The best order of 8 unequal inverse-square repellers on a ring

8 classical particles move on a circle of radius 1: 3 of kind A (charge q = 1), 2 of kind B (charge q = 3), 2 of kind C (charge q = 4) and 1 of kind D (charge q = 6). A pair at chord distance r adds qq′/r². Find the order in the ground state, and enclose its energy E₀.

Bounds, including the cost of other orders, are rounded outwards (lower ones down, upper ones up), and the closest rival's energy down and its slack up. Percentages come from the printed bounds.

Clusters first. Each pair is best off diametrically opposite, which gives AA 3 × 0.25, AB 6 × 0.75, AC 6 × 1, AD 3 × 1.5, BB 1 × 2.25, BC 4 × 3, BD 2 × 4.5, CC 1 × 4, CD 2 × 6. So E₀ ≥ 55. The sum of a triple's three such pair energies has the minimum (certified as below) AAA 1.000 (×1), AAB 2.250 (×6), AAC 2.843 (×6), AAD 4.000 (×3), ABB 4.779 (×3), ABC 5.977 (×12), ABD 8.311 (×6), ACC 7.464 (×3), ACD 10.364 (×6), BBC 10.968 (×2), BBD 14.763 (×1), BCC 13.292 (×2), BCD 17.770 (×4), CCD 21.211 (×1). Each pair lies in 6 triples, and dividing the total by 6 gives E₀ ≥ 69.93. The 70 clusters of 4, divided by 15, give 84.53. The 56 clusters of 5, divided by 20, give 99.24.

In a fixed cyclic order a pair's angle θ stays between 0 and 2π, and with r = 2 sin(θ/2) its energy has a second derivative of at least (1/8)qq′. Under shifts δ with Σqδ = 0, the pairs' Taylor terms ½ × (1/8)qq′(δ − δ′)² add up to (23/16)Σqδ², as Σq = 23. So trial angles with net torques G (per radian) bound their whole order by E ≥ E_trial − Σ (4/23)G²/q. Take ABBCACAD at 0, 38, 87.6, 141.3, 182.5, 223.7, 265.5, 313 degrees. For each later particle, a row gives the distance, the pair energy and the torque on that particle, each calculated from the angles.
A₁ | 0.651, 7.07583, 20.55 | 1.384, 1.56556, 1.633 | 1.887, 1.12332, 0.394 | 2, 0.25012, −0.005 | 1.856, 1.16079, −0.465 | 1.469, 0.46362, −0.429 | 0.797, 9.43391, −21.697
B₂ | 0.839, 12.78845, 27.677 | 1.568, 4.87785, 3.859 | 1.905, 0.82685, 0.265 | 1.998, 3.00744, −0.15 | 1.831, 0.89521, −0.394 | 1.351, 9.85929, −10.76
B₃ | 0.903, 14.70636, 29.051 | 1.473, 1.38196, 1.269 | 1.855, 3.48725, 1.405 | 2, 0.75025, 0.014 | 1.845, 5.28742, −2.212
C₄ | 0.704, 8.07803, 21.491 | 1.317, 9.21931, 10.531 | 1.768, 1.28034, 0.678 | 1.995, 6.03159, 0.438
A₅ | 0.704, 8.07803, 21.491 | 1.325, 0.56939, 0.644 | 1.816, 1.81879, 0.838
C₆ | 0.713, 7.85781, 20.578 | 1.406, 12.14842, 12.298
A₇ | 0.805, 9.24756, 21.017
particle | G | slack
A₁ | 0.019 | 6.3×10⁻⁵
B₂ | 0.053 | 0.00016
B₃ | −0.217 | 0.0027
C₄ | 0.166 | 0.0012
A₅ | 0.047 | 0.00038
C₆ | −0.064 | 0.00018
A₇ | 0.074 | 0.00095
D₈ | −0.078 | 0.00018
The rows' pair energies sum to 21.07315 + 32.25509 + 25.61324 + 24.60927 + 10.46621 + 20.00623 + 9.24756. The minimum for ABBCACAD is therefore in [143.2649, 143.2708].

trial for ABBCACAD | lower | upper | gap/E₀
equal spacing | 35 | 147 | 78%
equilibrium rounded to 5° | 108 | 144 | 25%
equilibrium rounded to 1° | 142.0 | 143.3 | 0.91%
equilibrium rounded to 0.1° | 143.2649 | 143.2708 | 0.0041%
Measured from the final upper bound, the cluster bounds leave 62%, 51%, 41% and 31%.

The closest rival, ABCACBAD, taken at 0, 38.1, 91.8, 133, 174.2, 227.9, 265.9, 313, has the torques 0.082, −0.024, 0.024, −0.0004, −0.032, −0.139, 0.226, −0.138, so it can't go below its energy less its slack, 143.3588 − 0.0119 = 143.3469. Certifying all 108 orders (up to rotation and reflection) at their equilibria, in interval arithmetic, took 0.2 s. The table has the lowest 14 and the highest two.
rank | order | spacings, each to the nearest degree | E, at least
1 | ABBCACAD | 38, 50, 54, 41, 41, 42, 47, 47 | 143.27057
2 | ABCACBAD | 38, 54, 41, 41, 54, 38, 47, 47 | 143.3587
3 | ABBCADAC | 37, 49, 54, 42, 48, 47, 42, 41 | 143.3696
4 | ABCABCAD | 38, 54, 41, 37, 54, 42, 48, 47 | 143.437
5 | ABCBACAD | 38, 54, 54, 37, 41, 42, 47, 47 | 143.438
6 | ABACBCAD | 38, 37, 41, 54, 54, 42, 48, 47 | 143.486
7 | ABBACCAD | 38, 49, 37, 41, 58, 42, 48, 47 | 143.554
8 | ABCADACB | 37, 54, 42, 48, 48, 42, 54, 37 | 143.556
9 | ABACCBAD | 38, 37, 41, 58, 54, 38, 47, 47 | 143.650
10 | ABBDACAC | 37, 50, 61, 48, 42, 41, 41, 41 | 143.659
11 | ABCACABD | 38, 54, 41, 41, 41, 38, 61, 47 | 143.686
12 | ABCABDAC | 37, 53, 41, 38, 61, 47, 42, 41 | 143.753
13 | ABCACADB | 37, 53, 41, 41, 42, 48, 61, 37 | 143.772
14 | ABCADBAC | 37, 54, 42, 48, 61, 38, 41, 41 | 143.780
107 | AAABCCDB | 26, 26, 36, 53, 59, 66, 60, 36 | 146.85
108 | AAABCDCB | 26, 26, 36, 53, 66, 66, 53, 36 | 147.10
The first equilibrium's energy is at most 143.27058. So 143.27057 ≤ E₀ ≤ 143.27058, and the ground state is ABBCACAD. Any inequivalent order costs at least 0.088 more, about 0.061% of E₀.